The first gap of a non-separable two-dimensional optical lattice, without searching the zone

An atom in the infinite continuum has H = −(∂x² + ∂y²) + V, of period 2π in each coordinate, with

V = −0.8 C₁ − 0.8 C₂ − C₃
C₁ = cos x
C₂ = cos y
C₃ = cos x cos y

All quantities are dimensionless, and Eₙ(k) is the nth Bloch level. Bound Δ = min E₂(k) − max E₁(k).

Bounds are rounded outwards (lower ones down, upper ones up). Percentages and bounds on Δ come from the printed numbers.

First compare with separable potentials. For factors in [−1, 1], a product falls short of 1 by at most the sum of their shortfalls, and is at most the mean of their squares. Both bounds are exact at the origin:

−1 + cos x + cos y ≤ C₃ ≤ 1/2 + (1/4) cos 2x + (1/4) cos 2y
V ≥ V₋ = −0.5 − 0.8 cos x − 0.25 cos 2x − 0.8 cos y − 0.25 cos 2y
V ≤ V₊ = 1 − 1.8 cos x − 1.8 cos y

Their bands are sums of one-dimensional bands, whose edges are periodic or antiperiodic levels. Leaving out the constants:

axis | V₋: band 1 starts above | V₋: band 2 starts above | V₊: band 1 ends below
x | −0.305 | 0.597 | −0.915
y | −0.305 | 0.597 | −0.915

So E₁ ≤ 1 − 0.915 − 0.915 = −0.83 and, exciting along x, E₂ ≥ −0.5 + 0.597 − 0.305 = −0.208. That proves Δ ≥ 0.622.

Next put walls at x, y = ±π. Every Bloch state is allowed by free (Neumann) walls, and every state within hard (Dirichlet) walls obeys any Bloch condition. So at all k, E₂ is at least the second free level N₂, and E₁ at most the first hard level D₁. The box's states separate by parity. Term by term, V ≥ v = −(0.8×1 + 0.8×1 + 1×1) = −2.6.

The factor cosⁿ(x/2) vanishes on the walls, and has ⟨−∂x²⟩ = n²/(8n − 4) and ⟨cos hx⟩ = n!²/[(n − h)!(n + h)!]. The product with n = 3 and 3 has kinetic energy 9/20 + 9/20, and ⟨C₁⟩ = 3/4, ⟨C₂⟩ = 3/4 and ⟨C₃⟩ = 9/16. So D₁ ≤ −0.862, which with the bound from V₋ gives Δ ≥ 0.654.

N₂ is the least of the second all-even free level and the other parities' lowest ones.

In large bases of sines and cosines, Ritz's method and a Schur complement, with V ≥ −2.6 on the omitted functions, give:

walls | first function | its energy | lowest level | second level
free | 1 | 0 | [−0.933, −0.932] | [0.895, 0.896]
free | sin(y/2) | 0.65 | [0.33670, 0.33671] | –
free | sin(x/2) | 0.65 | [0.33670, 0.33671] | –
free | sin(x/2) sin(y/2) | 1.05 | [0.989, 0.990] | –
hard | cos(x/2) cos(y/2) | −0.55 | [−0.90556, −0.90555] | –

So N₂ ≥ 0.33670, from the sin(x/2) level, D₁ ≤ −0.90555, and Δ ≥ 1.24225. Conversely, E₂ ≤ 0.33671 at k = (1/2, 0) and E₁ ≥ −0.90556 at (1/2, 1/2), so Δ ≤ 1.24227. Reflected in the walls, a box's states are Bloch states, and here the walls lose nothing within the precision. Smaller bases, with at least one function for each level, fall short of that upper bound on Δ as follows.

kinetic energy up to | free functions | N₂ ≥ | D₁ ≤ | Δ ≥ | relative shortfall | time
1 | 6 | −1.38 | −0.54 | −0.84 | 168% | 23 ms
2.5 | 13 | −0.10 | −0.86 | 0.76 | 39% | 45 ms
5 | 22 | 0.325 | −0.894 | 1.219 | 1.9% | 67 ms
10 | 39 | 0.33645 | −0.90541 | 1.24186 | 0.033% | 59 ms
20 | 71 | 0.33670 | −0.90555 | 1.24225 | 0.0016% | 18 ms

Moving one pair of walls to 0 and 2π gives N₂ ≥ −0.919 and D₁ ≤ 0.402 for x; N₂ ≥ −0.919 and D₁ ≤ 0.402 for y. Each of these fails to separate the bands.